Anticommutation bounds for the Kitaev model on a 12-site fragment of the honeycomb lattice

With Pauli matrices X, Y, Z on 12 sites, H is the sum of
2XᵢXⱼ on i–j = 1–4, 3–6, 7–9, 11–12
3YᵢYⱼ on i–j = 2–5, 4–7, 8–9
2ZᵢZⱼ on i–j = 1–2, 3–4, 6–8, 9–11, 10–12
Bound its lowest eigenvalue E₀.

Bounds are rounded outwards (lower ones down, upper ones up). Percentages come from the printed bounds.

The 12 terms alone give E₀ ≥ −9×2 − 3×3 = −27. If strings P anticommute in pairs, (Σ cP)² = Σ c². Split H into such groups, and add up their minima:
  2X₁X₄ + 3Y₄Y₇ + 2Z₃Z₄ ≥ −√17
  2X₃X₆ + 2Z₆Z₈ ≥ −√8
  2X₇X₉ + 3Y₈Y₉ + 2Z₉Z₁₁ ≥ −√17
  2X₁₁X₁₂ + 2Z₁₀Z₁₂ ≥ −√8
  3Y₂Y₅ + 2Z₁Z₂ ≥ −√13
So E₀ ≥ −2×√17 − 2×√8 − √13 ≥ −17.509.

From above, take a stabilizer state with X₃X₆ = Y₂Y₅ = Y₄Y₇ = Y₈Y₉ = Z₁₀Z₁₂ = −1. The other 7 terms average 0, as each anticommutes with one of these (X₁X₄ with Y₄Y₇, X₇X₉ with Y₄Y₇, X₁₁X₁₂ with Z₁₀Z₁₂, Z₁Z₂ with Y₂Y₅, Z₃Z₄ with X₃X₆, Z₆Z₈ with X₃X₆, Z₉Z₁₁ with Y₈Y₉). So E₀ ≤ −3×3 − 2×2 = −13.

A Lanczos vector on 4096 states certifies E₀ ≤ −16.87571. Relative to that upper bound, the groups are 3.8% off and the stabilizer state 23%. A moment bound minimizes ⟨H⟩ requiring only ⟨O†O⟩ ≥ 0, for O in the span of 1 and:
  the 36 single Paulis (12 moments after symmetry): no gain over −27
  the 12 terms, knowing only which anticommute (Lovász): E₀ ≥ −17.508, 3.7% off
  the terms, with their true products (64 moments): E₀ ≥ −17.508, 3.7% off
  + all strings on a site or bond (80 moments, 0.1 s): E₀ ≥ −17.508, 3.7% off
  + products of touching terms (130 moments, 0.2 s): E₀ ≥ −16.926, 0.30% off
  + products of any two terms (407 moments, 0.5 s): E₀ ≥ −16.87573, <0.001% off

Uncertified means of each type of term:
term | Lovász | last relaxation | a ground state
XX | −0.600 | −0.573 | −0.573
YY | −0.760 | −0.761 | −0.761
ZZ | −0.587 | −0.544 | −0.544